Weighted clusters for the spin-1/2 J–Q model on the stacked checkerboard lattice, J = (1, 1, 1), Q = 5

Spins 1/2 sit on the infinite stacked checkerboard lattice (identical layers directly above each other). Its 3D cell has two sites (A1, A2), and A2(1,0,0) is A2 shifted by (1,0,0) cells. Each cell's eight bonds form three symmetry classes:
class 1, J₁ = 1: A1–A2, A1–A2(1,0,0), A1–A2(0,1,0), A1–A2(1,1,0) (in a layer, making sheets)
class 2, J₂ = 1: A1–A1(0,1,0), A2–A2(1,0,0) (in a layer, making chains)
class 3, J₃ = 1: A1–A1(0,0,1), A2–A2(0,0,1) (between layers, making chains)
H = Σ J Sᵢ·Sⱼ − Q Σ R counts each bond once, with Q = 5 and ħ = 1. Each cell has a term R on the rings A1–A1(0,0,1)–A2(0,0,1)–A2, A1–A1(0,0,1)–A2(0,1,1)–A2(0,1,0), A1–A1(0,0,1)–A2(1,0,1)–A2(1,0,0) and A1–A1(0,0,1)–A2(1,1,1)–A2(1,1,0). On a ring 1–2–3–4, R = Π₁₂Π₃₄ + Π₁₄Π₂₃, with the singlet projector Πᵢⱼ = 1/4 − Sᵢ·Sⱼ. Bound the ground-state energy per site, e.

Bounds are rounded outwards (lower ones down, upper ones up). Unless stated otherwise, gaps and percentages come from the printed numbers.

Let c₁, c₂, c₃ be the means of ⟨S·S⟩ over each class and r that of ⟨R⟩ over the rings. Then e = 2c₁ + c₂ + c₃ − 10r. One bond has S·S = −3/4, 1/4 at total spin 0, 1, with levels −0.75, 0.25. R lies between 0 and 3/2. Term by term, e ≥ −4 × 0.75 − 2 × 7.5 = −18.0000.

Any state bounds e from above. These repeat a unit along the given cell vectors, perhaps with commuting or disjoint gates on top, so that interval arithmetic can evaluate them on the infinite lattice.
optimized unit | repeated by | e ≤
four unentangled spins | (1,0,0) (0,1,0) (0,0,2) | −5.5 + 10⁻⁶
one 16-site cluster | (1,1,0) (1,−1,2) (1,−1,−2) | −7.5420
one 16-site cluster joined by four 4-site gates | (1,1,0) (1,−1,2) (1,−1,−2) | −7.5505

For Anderson's cluster bound, spread one cell's total couplings, 4 for c₁, 2 for c₂, 2 for c₃ and −20 for r, over the matching terms in a cluster, to make an operator W. Averaged over its symmetry copies, ⟨W⟩ = 2e in the ground state, so e ≥ λ/2 for its lowest eigenvalue λ. The weights can be tuned, and other terms added with weights that cancel over equivalent places, since neither changes that average. These are six of 38 clusters tried with tuned weights, each the best trade-off of bound and simplicity in its size range, except V, picked as a weaker contrast:
I, a square with two of its 20 neighbours: A1, A2, A2(0,0,1), A1(0,0,1), A1(0,−1,0), A2(1,0,0)
II, a triangle with six of its 16 neighbours: A1, A2, A1(0,−1,0), A2(0,0,1), A2(0,0,−1), A1(0,0,1), A1(0,0,−1), A1(0,−1,1), A1(0,−1,−1)
III, a triangle with eight of its 16 neighbours: A1, A2, A1(0,−1,0), A1(−1,0,0), A1(−1,−1,0), A2(0,0,1), A2(0,0,−1), A1(0,0,1), A1(0,0,−1), A1(0,−1,1), A1(0,−1,−1)
IV, a triangle with nine of its 16 neighbours: A1, A2, A1(0,−1,0), A2(1,0,0), A1(−1,0,0), A1(−1,−1,0), A2(0,0,1), A2(0,0,−1), A1(0,0,1), A1(0,0,−1), A1(0,−1,1), A1(0,−1,−1)
V, a tetrahedron with eight of its 20 neighbours: A1, A2, A1(0,−1,0), A2(1,0,0), A1(0,0,1), A1(0,0,−1), A2(0,0,1), A2(0,0,−1), A1(0,−1,1), A1(0,−1,−1), A2(1,0,1), A2(1,0,−1)
VI, a triangle with ten of its 16 neighbours and two further sites: A1, A2, A1(0,−1,0), A2(1,0,0), A2(−1,0,0), A1(−1,0,0), A1(−1,−1,0), A2(0,0,1), A2(0,0,−1), A1(0,0,1), A1(0,0,−1), A1(0,−1,1), A1(0,−1,−1), A2(1,0,1), A2(1,0,−1)

The table has certified lower bounds on e, with the number of free weights in brackets. The gap is from a row's best bound to the best trial state's energy, relative to 6.3005, that state's depth below the infinite-temperature energy −1.25.
cluster | sites | bonds by class | equal weights | tuned weights | added pair terms | added four-site terms | gap | seconds
I | 6 | 5+2+2 | −16.2011 | −14.0724 (3) | −14.0723 (4) | −14.0659 (10) | 103% | 0.1
II | 9 | 6+3+6 | −11.1225 | −9.9921 (3) | −9.8331 (5) | −9.8087 (21) | 36% | 0.4
III | 11 | 8+4+6 | −11.1518 | −9.0214 (5) | −8.8904 (8) | −8.8405 (44) | 20% | 1
IV | 12 | 10+5+6 | −11.0396 | −9.0072 (7) | −8.8761 (12) | −8.8043 (99) | 20% | 10
V | 12 | 12+6+8 | −10.4693 | −9.7673 (2) | none free | −9.7358 (14) | 35% | 0.7
VI | 15 | 16+8+8 | −10.4252 | −8.9646 (13) | −8.8033 (26) | not run | 20% | 25
On VI, tuned weights close 51% of the gap from −10.4252 and added pair terms 5.6%. The 11 sites of III beat the 12 of V by 0.8953.

Number the sites of IV from 1 to 12. Each row's terms share its weight evenly.
for | terms | equal weight | mean in a ground state of that W | tuned weight
c₁ | 1–2, 2–3 | 0.8 | −0.320 | 0.8
c₁ | 1–4, 3–4 | 0.8 | −0.072 | 0.66
c₁ | 2–5, 2–6 | 0.8 | 0.000 | 12.41
c₁ | 7–9, 7–11, 8–10, 8–12 | 1.6 | −0.405 | −9.87
c₂ | 1–3 | 0.4 | 0.076 | 0.05
c₂ | 2–4 | 0.4 | 0.028 | 0.34
c₂ | 5–6 | 0.4 | −0.750 | 1.59
c₂ | 9–11, 10–12 | 0.8 | 0.154 | 0.02
c₃ | 1–9, 1–10, 3–11, 3–12 | 4/3 | −0.407 | −13.02
c₃ | 2–7, 2–8 | 2/3 | −0.323 | 15.02
r | 1–9–7–2, 3–11–7–2, 10–1–2–8, 12–3–2–8 | −20 | 1.011 | −20
Equal weights let c₂ be −0.750 on 5–6 but 0.154 on the equivalent 9–11. Tuning gives these two terms the weights 1.6 and 0.010, and both means become 0.057 in a mixture of the tuned W's lowest states. For total Sᶻ = 0, 1, 2, 3, 4, W's lowest levels are −18.0158, −18.0158, −18.0149, −18.0135, −16.5033, and no other sector goes below the least of them. With these rounded weights, interval Cholesky factorization proves W ≥ −18.0159, so e ≥ −9.0080. The table's −9.0072 comes from a separate certificate, with the weights tuned to seven decimals.

That optimum still tells apart operators that the lattice makes equivalent. Added terms equalize the sets (a) and (b) in turn, each the best of up to four tried, using four of the five further free weights.
set | added terms | mean just before its turn | weight
(a) | S·S on 1–7, 1–8, 3–7, 3–8 | 0.124 | 1.55
(a) | S·S on 2–9, 2–10, 2–11, 2–12 | 0.101 | −5.75
(a) | S·S on 4–9, 4–10, 4–11, 4–12 | 0.168 | −0.24
(a) | S·S on 5–7, 5–8, 6–7, 6–8 | 0.170 | 4.44
(b) | S·S on 7–8 | 0.181 | 1.66
(b) | S·S on 9–10, 11–12 | 0.166 | −1.66
The eleven earlier weights are now 0.39, 0.32, 15.1, −11.81, 0.2, 0.52, 1.13, 0.15, −15.53, 17.53, −20. With this rounding, W ≥ −17.7556, so e ≥ −8.8778, a gain of 0.1302. With unrounded weights, the two steps bring 95% and 5% of the gain. The table's −8.8761 comes from a separate certificate, with all twelve free weights tuned to seven decimals.

The best lower bound is the table's entry for VI with added pair terms, whose certificate isn't printed. So −8.8033 ≤ e ≤ −7.5505, which is 2.0505 to 3.3033 below the unentangled state's −5.5. Diagonalizing 18 sites with periods (1,0,2) (1,−1,−2) (0,2,−1) gives an uncertified −8.0081.
uncertified mean | optimum of cluster VI | best trial state | difference × coefficient in e
c₁ | −0.1641 | −0.0644 | 0.1994
c₂ | 0.0555 | 0.0135 | −0.0420
c₃ | −0.4193 | −0.3752 | 0.0441
r | 0.8111 | 0.7060 | 1.0510
The last column adds up to 1.2525, which differs from cluster VI's gap of 1.2528 owing to rounding.

Retuning cluster IV, without added terms, at other values of Q gives these bounds, beside its uncertified means:
Q | e ≥ | c₁ | c₂ | c₃ | r
2 | −4.0485 | −0.15 | −0.06 | −0.42 | 0.82
3 | −5.6907 | −0.15 | −0.01 | −0.43 | 0.82
4 | −7.3454 | −0.16 | 0.05 | −0.43 | 0.83
6 | −10.6704 | −0.16 | 0.06 | −0.43 | 0.83
7 | −12.3346 | −0.16 | 0.07 | −0.43 | 0.83
9 | −15.6665 | −0.16 | 0.08 | −0.43 | 0.83
Used as a trial state at another Q, the original ground state has energy e + (−2r)(Q − 5), which can't be below that row's bound. Since e ≤ −7.5505, Q = 9 gives r ≤ (−15.6665 + 7.5505)/(−8) ≤ 1.015 and Q = 2 gives r ≥ (−4.0485 + 7.5505)/6 ≥ 0.583.